Relaxation rate of a facilitated spin chain with a softened constraint

In equilibrium the sites of an infinite chain independently hold 0 or 1, with probabilities 2/3 and 1/3. Site i is redrawn at rate 1 if at least one of the sets {i + 1}, {i + 2} and {i − 1, i + 3} holds only 1's, and at rate 1/20 otherwise. Bound the generator's gap Δ.

All bounds are rounded outwards (lower ones down, upper ones up). The percentage width comes from the printed bounds, as does the percentage after “at least”, which is rounded down.

Minus the generator is H = Σhᵢ, where hᵢ = g(1 − average over site i), and the rate g depends on the context, which is written with a dot for that site. Comparison with independent sites gives Δ ≥ 1/20.

On 2 free sites (in parentheses) between fixed ones, the nonzero blocks of H are
0(00,01,10,11)000 (and 1 more with this spectrum): [[2,−1,−1,0], [−2,22,0,−20], [−2,0,3,−1], [0,−40,−2,42]]/60, characteristic polynomial x(20x − 1)(600x² − 660x + 41), eigenvalues 0, 1/20, (33 − √843)/60, (33 + √843)/60
0(00,01,10,11)001 (and 1 more with this spectrum): [[2,−1,−1,0], [−2,22,0,−20], [−2,0,22,−20], [0,−40,−40,80]]/60, characteristic polynomial x(30x − 11)(30x² − 52x + 3), eigenvalues 0, (26 − √586)/30, 11/30, (26 + √586)/30
0(00,01,10,11)010 (and 1 more with this spectrum): [[21,−20,−1,0], [−40,60,0,−20], [−2,0,22,−20], [0,−40,−40,80]]/60, characteristic polynomial x(x − 1)(60x² − 123x + 25), eigenvalues 0, 0.229, 1, 1.82
0(00,01,10,11)100 (and 9 more with this spectrum): [[2,−1,−1,0], [−2,3,0,−1], [−2,0,3,−1], [0,−2,−2,4]]/3, eigenvalues 0, 1 (×2), 2

On 3 free sites, the slowest blocks of H are
0(000,001,010,011,100,101,110,111)000 (and 1 more with this spectrum): [[3,−1,−1,0,−1,0,0,0], [−2,42,0,−20,0,−20,0,0], [−2,0,23,−1,0,0,−20,0], [0,−40,−2,62,0,0,0,−20], [−2,0,0,0,4,−1,−1,0], [0,−40,0,0,−2,62,0,−20], [0,0,−40,0,−2,0,43,−1], [0,0,0,−40,0,−40,−2,82]]/60, eigenvalues 0, 1/20, (33 − √843)/60, 0.0823, 1.03, …
0(000,001,010,011,100,101,110,111)001 (and 1 more with this spectrum): [[3,−1,−1,0,−1,0,0,0], [−2,42,0,−20,0,−20,0,0], [−2,0,42,−20,0,0,−20,0], [0,−40,−40,100,0,0,0,−20], [−2,0,0,0,4,−1,−1,0], [0,−40,0,0,−2,62,0,−20], [0,0,−40,0,−2,0,62,−20], [0,0,0,−40,0,−40,−40,120]]/60, characteristic polynomial x(30x − 11)(30x − 41)(30x² − 52x + 3)(1800x³ − 6810x² + 5493x − 407), eigenvalues 0, (26 − √586)/30, 0.0823, 11/30, 1.03, …

Upper bounds. A test function Σₓe^(ikx)uₓ gives Δ ≤ f/S, its Dirichlet form over its variance, per site. Below, [w] is 1 where the string w occurs and 0 elsewhere. For u = [000000] at k = 0, f sums probability × rate × |change|² over one direction of each move that contributes: 00000(1→0)00000 0.00578 × 1/30 × 36; 00000(1→0)00001 0.00289 × 1/30 × 25; 00000(1→0)0001 256/59049 × 1/30 × 16; 00000(1→0)001 128/19683 × 1/30 × 9; 00000(1→0)01 64/6561 × 2/3 × 4; 00000(1→0)1 32/2187 × 2/3 × 1; 10000(1→0)00000 0.00289 × 1/30 × 25; 10000(1→0)00001 0.00145 × 1/30 × 16; 10000(1→0)0001 128/59049 × 1/30 × 9; 10000(1→0)001 64/19683 × 1/30 × 4; 10000(1→0)01 32/6561 × 2/3 × 1; 1000(1→0)00000 256/59049 × 1/30 × 16; 1000(1→0)00001 128/59049 × 1/30 × 9; 1000(1→0)0001 64/19683 × 1/30 × 4; 1000(1→0)001 32/6561 × 1/30 × 1; 100(1→0)00000 128/19683 × 1/30 × 9; 100(1→0)00001 64/19683 × 1/30 × 4; 100(1→0)0001 32/6561 × 1/30 × 1; 10(1→0)00000 64/6561 × 1/30 × 4; 10(1→0)00001 32/6561 × 1/30 × 1; 1(1→0)00000 32/2187 × 1/30 × 1. S is the Fourier sum of the covariances at all distances, and both come from unrounded values. The best few distinct bounds from each length of string, with k the best multiple of π/2 or π/3 for each u:
u | mean | covariance at distance 0, 1, … | k | S | f | Δ ≤
[0] | 2/3 | 2/9 | 0 | 2/9 | 506/3645 | 253/405
[00] | 4/9 | 20/81, 8/81 | 0 | 4/9 | 812/3645 | 203/405
[10] | 2/9 | 14/81, −4/81 | π | 22/81 | 638/3645 | 29/45
[000] | 8/27 | 152/729, 80/729, 32/729 | 0 | 376/729 | 68/405 | 153/470
[100] | 4/27 | 92/729, −16/729, −16/729 | π/2 | 124/729 | 272/3645 | 68/155
[0000] | 16/81 | 1040/6561, 608/6561, 320/6561, 128/6561 | 0 | 3152/6561 | 3856/32805 | 241/985
[00000] | 32/243 | 0.114, 0.0704, 0.0412, 0.0217, … | 0 | 0.3983 | 0.08760 | 0.220
[000000] | 64/729 | 0.0801, 0.0508, 0.0313, 0.0183, … | 0 | 0.308 | 0.0649 | 0.211
Optimizing u on 2, 3, 7, 9 sites (2, 4, 64, 256 parameters, 0.7 s) gives Δ ≤ 0.501, 0.299, 0.183, 0.176 at k = 0.

Lower bounds. Let εₘ be the least nonzero level of m consecutive terms with the worst fixed boundary. Terms more than 3 apart commute, so their products are ≥ 0, and ‖h‖ ≤ 1. Squaring the block and adding its translates, as Knabe did, then gives Δ ≥ (mεₘ − 3²)/(m − 3), which no length below makes positive. More flexibly, a semidefinite program makes Σᵢⱼhᵢhⱼ/(m − |i − j|) − γΣhᵢ/m + Y⊗1 − 1⊗Y ≥ 0 on the block, where Y acts on the excited states of m − 1 terms, within each class of strings that they connect. Over all translates Y cancels and only distant products are missing, so H² ≥ γH and Δ ≥ γ.
m | largest matrix | εₘ ≥ | that boundary | unknowns in Y | γ | seconds
4 | 16 | 1/20 | 0…000 | 448 | 0.0154 | 0.2
5 | 32 | 1/20 | 0…000 | 1920 | 0.122 | 3
6 | 64 | 1/20 | 0…000 | 7936 | 0.149 | 86
7 | 128 | 0.049999 | 0…000 | – | not run | 0.1
8 | 256 | 0.049999 | 0…000 | – | not run | 0.6

What mattered at m = 5. Each version of that inequality is limited by a worst block state (uncertified), whose products at distance 0, 1, … add up to about the best γ, in units of its energy. With Y = 0 it has 44, 10, 13, 28, 5% of its energy on successive terms (averaged over degenerate states), whereas Y forces equal shares.
version | % of its energy in the leading contexts | products by distance | γ
Y = 0 | 1·001: 24, 0·011: 20, 1·000: 13, 0·010: 13, the rest: 30 | 0.837, 0.078, −0.261, −0.935, 0.048 | none
no products beyond distance 3 | 0·000: 39, 0·010: 17, 0·011: 11, 1·000: 6, the rest: 27 | 0.5268, −0.0750, −0.3623, −0.0341 | 0.0554
full | 0·000: 54, 0·010: 14, 0·011: 8, 1·000: 5, the rest: 19 | 0.406, −0.050, −0.243, −0.024, 0.033 | 0.122

So 0.149 ≤ Δ ≤ 0.176, a width of 15% of the upper bound. The level ε₈ ≤ 0.050001, with ≈0, ≈0, ≈0, ≈0, ≈0, ≈0, ≈0, 100% of its energy on successive terms (averaged over its degenerate states), lies at least 66% below Δ: the ends put it inside the bulk gap.